Spin conditions in density-matrix bounds: SbH, (6e, 5o)

The bond length is set to 1.72 Å. H is the Coulomb Hamiltonian of 6 electrons in the 5 natural orbitals of a CASSCF/def2-TZVP (core potential on Sb) solution, averaged equally over ³A₂ and ¹A₁, with 9 inner orbitals (4 a₁, 1 a₂, 2 b₁, 2 b₂) kept full. This finite model is defined by its integrals in double precision, and its lower bounds say nothing about the continuum.

Orbitals (C2v labels; main atomic weights):
1 (a₁): Sb 5sσ
2 (a₁): σ; H 1s 50%, Sb 5p 48%
3 (b₁), 4 (b₂): Sb 5pπ
5 (a₁): σ*; Sb 5p 46%, H 1s 45%

The determinant Φ with occupations |22110⟩ and unpaired spins up lies at −239.8294 hartree. E is H's lowest triplet eigenvalue, in millihartree (mEh) from there, and −E will be called the correlation energy. How much does each way of imposing the spin tighten the lower bound, and can the bounds order the triplet and the singlet of this H?

Energy bounds are rounded outwards (lower ones down, upper ones up). The gaps and percentages that follow come from the printed numbers, and are rounded up where marked ≤.

⟨H⟩ is linear in the one- and two-electron density matrices (the moments), so its minimum under conditions that every state obeys is a lower bound, here certified in interval arithmetic. The minimizing moments are called the optimum. With annihilators a, occupations n = a†a and their total N, ⟨B†B⟩ ≥ 0 for any linear combination B of monomials aa (D), a†a† (Q) or a†a (G). For aaa (T1) or a†aa (T2), the three-electron terms cancel in ⟨B†B + BB†⟩ ≥ 0. T2′ is ⟨B†B + CC†⟩ ≥ 0, where C is of type a†aa and B adds single annihilators to it.

Full CI (12 ³A₂ functions) gives a state Ψ with the leading weights |22110⟩ 0.977, |20112⟩ 0.018, |21111⟩ 0.0026, |12111⟩ 0.0019, |02112⟩ 0.00044 and occupations 1.997, 1.962, 1.000, 1.000, 0.041. Ψ proves E ≤ −20.636 and is numerically exact, so a lower bound's gap to that is its own slack. The lowest singlet (¹A₁, led by |22200⟩ 0.491, |22020⟩ 0.491) is at most 17.810 and the lowest quintet (⁵A₂, led by |21111⟩ 0.943, |12111⟩ 0.052) is at most 282.0.

With only ⟨X(N − 6)⟩ = 0, for X = 1 or a†a, every spin is admitted. ⟨X(S_z − 1)⟩ = 0 admits every S ≥ 1. ⟨S²⟩ = 2 on spin-averaged moments admits mixtures, such as 2/3 singlet and 1/3 quintet (2/3×0 + 1/3×6 = 2). Those trial states give 2/3×17.810 + 1/3×282.0 ≈ 105.9, which is above E, so this mixture does no harm. One can also fix ⟨S²⟩ together with any S_z of the triplet. In the top component, S_z = 1, which is Ψ's and has 4 ↑ and 2 ↓ electrons, ⟨S₋S₊⟩ = 2 − 1×2 = 0, so ⟨XS₊⟩ = 0 as well.

Lower bounds on E, with gaps over the correlation energy:
imposed | moments | DQG | DQG+T1 | DQG+T1+T2′ | seconds | ⟨S²⟩ at DQG
no spin | 76 | −23.13 (12%) | −21.330 (3.4%) | −20.642 (0.029%) | 0.04/0.06/0.2 | 2.03
S², averaged | 76 | −23.04 (12%) | −20.988 (1.7%) | −20.642 (0.029%) | 0.04/0.07/0.2 | 2.00
S_z = 1 alone | 165 | −20.637 (≤ 0.0049%) | −20.637 (≤ 0.0049%) | −20.637 (≤ 0.0049%) | 0.08/0.1/0.4 | 2.00
S², S_z = 0 | 165 | −21.826 (5.8%) | −20.859 (1.1%) | −20.637 (≤ 0.0049%) | 0.1/0.2/0.5 | 2.00
S², S_z = 1, S₊ | 165 | −20.637 (≤ 0.0049%) | −20.637 (≤ 0.0049%) | −20.637 (≤ 0.0049%) | 0.1/0.2/0.3 | 2.00

The top component closes 99.96% of the averaged DQG gap.

With averaged moments, the DQG optimum violates T1, for example on orbitals 1 [Sb 5sσ], 2 [σ], 3 [Sb 5pπ] and 5 [σ*]. Take B₁ = a₃↑a₂↑a₁↓ and B₂ = a₅↑a₃↓a₂↑ (braces are anticommutators).
rounded mean of | averaged Ψ | DQG
{B₁†, B₁} = n₁↓n₂↑n₃↑ + (1−n₁↓)(1−n₂↑)(1−n₃↑) = 1 − n₁↓ − n₂↑ − n₃↑ + n₁↓n₂↑ + n₁↓n₃↑ + n₂↑n₃↑ | 0.4897 | 0.4913
{B₂†, B₂} = n₂↑n₃↓n₅↑ + (1−n₂↑)(1−n₃↓)(1−n₅↑) | 0.0022 | −0.0004
{B₁†, B₂} = −[n₂↑ + (1−n₂↑)]a†₁↓a†₃↑a₅↑a₃↓ = −a†₁↓a†₃↑a₅↑a₃↓ | 0.0147 | 0.0259
The last column's −0.0004 for B₂ is already impossible, and the cross term makes it worse. For B = B₁ − 12B₂, ⟨B†B + BB†⟩ = 0.4913 − 144×0.0004 − 24×0.0259 = −0.1879, against 0.4537 in the averaged Ψ.

With averaged moments, the DQG optimum violates T2, for example on orbitals 3 [Sb 5pπ] and 5 [σ*]. For B = a†₅↓a₅↑a₃↓, {B†, B} = n₃↓n₅↑(1−n₅↓) + (1−n₃↓)(1−n₅↑)n₅↓ = n₅↓ + n₃↓n₅↑ − n₃↓n₅↓ − n₅↑n₅↓ has the mean 0.0031 in the averaged Ψ, but −0.0014 in that optimum.

The singlet is bounded with averaged moments and ⟨S²⟩ = 0. With the top component's bounds and the two trial energies, that encloses its height above the triplet.
conditions | singlet ≥ | at least | at most
DQG | 17.788 | 17.788 − (−20.636) = 38.424 | 17.810 − (−20.637) = 38.447
DQG+T1 | 17.809 | 17.809 − (−20.636) = 38.445 | 17.810 − (−20.637) = 38.447
DQG+T1+T2′ | 17.809 | 17.809 − (−20.636) = 38.445 | 17.810 − (−20.637) = 38.447
DQG proves that the triplet is the lower of the two in these orbitals, and the last rung pins the splitting to a width of 0.002, or 0.0052% of the trial energies' difference.